A moment hierarchy for spins 1/2 on a Möbius ladder with 9 rungs

All 18 sites have spin s = 1/2. H = Σ J Sᵢ·Sⱼ over 27 bonds:
J = 1 on the path 1–2–…–18, 1–10, 1–18, 2–11, 3–12, 4–13, 5–14, 6–15, 7–16, 8–17, 9–18
It has 262,144 states and 36 site symmetries. Enclose its ground-state energy E₀.

Bounds are rounded outwards (lower ones down, upper ones up). Gaps and percentages come from the printed bounds.

Luttinger–Tisza. The matrix J has det(x − J) = x⁴(x + 3)(x − 3)(x³ − 3x² + 3)²(x³ + 3x² − 3)². Its lowest eigenvalue is −3, so J + μ ⪰ 0 for μ = 3. Then H + ½Σ μSᵢ² is a sum of squares, and E₀ ≥ −½Σ μ s(s+1) = −½(18×3×0.75) ≥ −20.250. With s² instead, unentangled states have ⟨H⟩ ≥ −6.750.

Or split H into solvable pieces and their symmetry images, and add up the minima. S(A) sums the spins on the sites A:
  0.5 S₁·S(2,10,18) ≥ −0.5×(1/2)×(3/2 + 1) = −0.625 [18 images]
Pairs in several pieces get their full J: 2×0.5 = 1 on 1–2, 1–10 (and pairs equivalent by symmetry). So E₀ ≥ −18×0.625 = −11.25. Luttinger–Tisza's optimum would make 0.5 S₁·S(2,10,18) ≈ −1.12, below its minimum.

Singlets on 1–18, 2–11, 3–12, 4–13, 5–14, 6–15, 7–16, 8–17, 9–10 give E₀ ≤ −9×0.75 = −6.75.

Matrix-product states of spin 0 keeping 10, 30 and 100 multiplets (0.9 s) certify E₀ ≤ −10.417, −10.428 and −10.428. From below, minimize ⟨H⟩ over moments that obey ⟨O†O⟩ ≥ 0 for O in a growing span of operators, and two commutator conditions that any ground state meets. Quadratics are Sᵢ·Sⱼ, Sᵢ×Sⱼ and the symmetric traceless tensors SᵢᵃSⱼᵇ. Gaps are relative to the best trial energy, −10.428:
  the identity and the 18 spins, which is Luttinger–Tisza with the best μ (9 moments, <0.1 s): E₀ ≥ −20.250, gap 94%
  + quadratics on the 27 bonds (54 moments, 0.1 s): E₀ ≥ −10.808, gap 3.6%
  + quadratics on 63 pairs within distance 2 (166 moments, 0.2 s): E₀ ≥ −10.719, gap 2.8%
  + quadratics on all 153 pairs (317 moments, 0.7 s): E₀ ≥ −10.536, gap 1.0%
  + ⟨[H, Sᵢ·Sⱼ×Sₖ]⟩ = 0 (317 moments, 0.4 s): E₀ ≥ −10.531, gap 0.99%
  + ⟨[O†, [H, O]]⟩ ≥ 0 (317 moments, 2 s): E₀ ≥ −10.486, gap 0.56%
  + Sᵢ(Sⱼ·Sₖ) and Sᵢ·Sⱼ×Sₖ on connected sites (767 moments, 3 s): E₀ ≥ −10.444, gap 0.15%
So −0.5803 ≤ E₀/18 ≤ −0.5793. Entanglement gains at least −6.75 + 10.428 = 3.678, and the enclosure's width, 0.016, is 0.44% of that.

The quadratics gain 9.714 in reaching −10.536. That bound falls to −10.639 (1% of the gain lost) without Sᵢ·Sⱼ, falls to −10.586 (under 1% of the gain lost) without Sᵢ×Sⱼ and falls to −10.542 (under 1% of the gain lost) without the tensors.

Uncertified mean ⟨Sᵢ·Sⱼ⟩ in the last relaxation (trial state in brackets), for 135 of the 153 pairs:
  distance 1: −0.356 (−0.355) on 18 pairs like 1–2, −0.448 (−0.448) on 9 pairs like 1–10
  distance 2: 0.153 (0.150) on 18 pairs like 1–3, 0.215 (0.214) on 18 pairs like 1–9
  distance 3: −0.114 (−0.110) on 18 pairs like 1–4, −0.155 (−0.152) on 18 pairs like 1–8
  distance 4: 0.093 (0.087) on 18 pairs like 1–5
  distance 5: −0.095 (−0.089) on 18 pairs like 1–6
The pieces' gap of 7.9% arises as the trial state's unrounded correlations give 0.5 S₁·S(2,10,18) ≈ −0.58 against −0.625.

With ⟨H⟩ at most the trial energy, quadratics and commutators certify that in any ground state ⟨Sᵢ·Sⱼ⟩, averaged over the 18 pairs like 1–2, is in [−0.379, −0.344], below the unentangled limit −0.25. Likewise S(S+1) ≤ 0.5, so the total spin is 0. As no loop is frustrated, Lieb–Mattis agrees.